The occupation of 7σ in triplet BeP⁺ from energy bounds alone

BeP⁺ has a bond of 2.02 Å, with z pointing from Be to P. Ĥ is the Coulomb Hamiltonian of 6 electrons (12 more are frozen) in 8 orbitals: 5σ² 6σ² 2π² of Hartree–Fock (ROHF) in cc-pVTZ, and the 4 virtual combinations closest to the ANO-RCC-MB space. Its rounded integrals define a finite-basis problem, not the continuum one. Energies are in mEh, with totals counted from E(ROHF) = −355.037 Eh. The spin-averaged Fock levels are 5σ −960 (77% on P), 6σ −615 (73% on P), 2π −383 (87% on P), 7σ −254 (90% on Be), 3π −117 (87% on Be) and 8σ 131 (59% on Be). Percentages are uncertified weights of orbitals on atoms and, below, of vectors in excitations i → a of the ROHF determinant (only the largest are listed).

ψ is the lowest of 384 ³A₂ states (in C₂v), and A is the occupation of 7σ, the number of electrons in that orbital. Operators are projected on these states. Enclose ⟨A⟩ in ψ from the concavity of the lowest energy of Ĥ + λA, using a sharp floor under the second level and these trial states, found anew at each λ in fixed orbitals: configuration interaction truncated by excitation rank. Bounds are rounded outwards. Widths are taken from the printed bounds; other table entries, intermediate steps and diagnostics use unrounded values.

As exceptions, the worked example's bounds on ⟨A⟩, its δ, each λ* and ratios quoted in the text come from the printed numbers. The Ritz bound U is rounded up, and Temple's L down.

The ROHF value is 0. A's spectrum lies between A₋ = 0 and A₊ = 2. With ψ as a trial state, the lowest ³A₂ level of Ĥ + λA obeys E₀(λ) ≤ E₀(0) + λ⟨A⟩. So ⟨A⟩ is enclosed by a Ritz bound U ≥ E₀(0) and Temple's L = E − σ²/(β − E) ≤ E₀(±λ), where E and σ are a trial state's mean energy and spread. β is the second level (at λ = 0, 82% 6σ → 7σ) rounded down, and is proved by an untimed Cholesky factorization after lifting the lowest state. λ is in mEh.

CISDTQ (349 functions) has U = −36.032. At λ = 50, L = −33.6043 − 5.5088²/(108 + 33.6043) ≈ −33.819, so ⟨A⟩ ≥ (−33.819 + 36.032)/50 ≈ 0.044. At λ = −20, L = −37.5651 − 6.5228²/(44 + 37.5651) ≈ −38.087, so ⟨A⟩ ≤ (−36.032 + 38.087)/20 ≈ 0.103.
λ | E | σ | β | L | ⟨A⟩
−100 | −60.347 | 9.04 | −19 | −62.324 | ≤ 0.263
−50 | −41.327 | 7.32 | 16 | −42.261 | ≤ 0.125
−20 | −37.565 | 6.52 | 44 | −38.087 | ≤ 0.103
−10 | −36.736 | 6.32 | 53 | −37.183 | ≤ 0.116
−5 | −36.371 | 6.23 | 58 | −36.783 | ≤ 0.151
0 | −36.032 | 6.15 | 63 | −36.415 | –
10 | −35.424 | 6.00 | 72 | −35.759 | ≥ 0.027
20 | −34.890 | 5.86 | 81 | −35.186 | ≥ 0.042
50 | −33.604 | 5.51 | 108 | −33.819 | ≥ 0.044
100 | −32.093 | 5.08 | 143 | −32.241 | ≥ 0.037
200 | −30.167 | 4.51 | 152 | −30.280 | ≥ 0.028

Summed over excited states, the uncertified curvature −E₀″(0) is χ = 2×0.185²/99 (82% 6σ → 7σ) + 2×0.0934²/219 (69% 2π → 3π) + 2×0.0863²/443 (30% 6σ 2π → 7σ 3π) + 2×0.0948²/532 (58% 6σ → 8σ) + … ≈ 0.000949. If the uncertainty δ = U − L(0) = 0.383 and χ stayed constant, ±λ would give a width of 2δ/λ + χλ, which is least, 0.054, at λ* = √(0.766/0.000949) ≈ 28. Of the actual 0.059, rounding aside, about 50% comes from the errors of L, 48% from curvature and the rest from the error of U.

For each trial space, trying round λ in a range set by λ*, the excitation gap and A's spread, and with the width in units of 0.0653, the distance from ROHF's 0 to the uncertified true 0.0653:
trial | dimension | ms each | δ | λ* | best λ tried | lower | upper | width
ROHF | 1 | <0.1 | 420 | 940 | 500, −20 | A₋ | A₊ | 31
CIS | 15 | 0.1 | 380 | 890 | 500, −50 | A₋ | A₊ | 31
CISD | 85 | 0.2 | 28 | 240 | 500, −50 | A₋ | 1.4 | 21
CISDT | 227 | 1 | 4.5 | 97 | 200, −50 | 0.02 | 0.32 | 4.6
CISDTQ | 349 | 3 | 0.38 | 28 | 50, −20 | 0.044 | 0.103 | 0.90
CISDTQ5 | 383 | 4 | 0.0022 | 2.2 | ±2 | 0.0633 | 0.0675 | 0.064

From CISDTQ to CISDTQ5, δ shrinks 170-fold and the width 14-fold. The largest changes of occupation from ROHF are 6σ −0.089, 2π −0.020, 7σ +0.065, 3π +0.042 and 8σ +0.019 (uncertified).

Varying Be–P, with new orbitals but λ kept near its best value above, CISDTQ5 gives:
Be–P | ROHF value | β − U | δ | λ | lower | upper
1.80 Å | 0 | 108 | 0.0015 | ±2 | 0.0387 | 0.0414
2.02 Å | 0 | 99 | 0.0022 | ±2 | 0.0633 | 0.0675
2.40 Å | 0 | 90 | 0.00040 | ±1 | 0.1340 | 0.1371
2.70 Å | 0 | 83 | 1.0×10⁻⁵ | ±1 | 0.1870 | 0.1902
3.20 Å | 0 | 68 | 1.4×10⁻⁶ | ±1 | 0.2265 | 0.2309

So ⟨A⟩ rises at each step from 1.80 Å to 3.20 Å.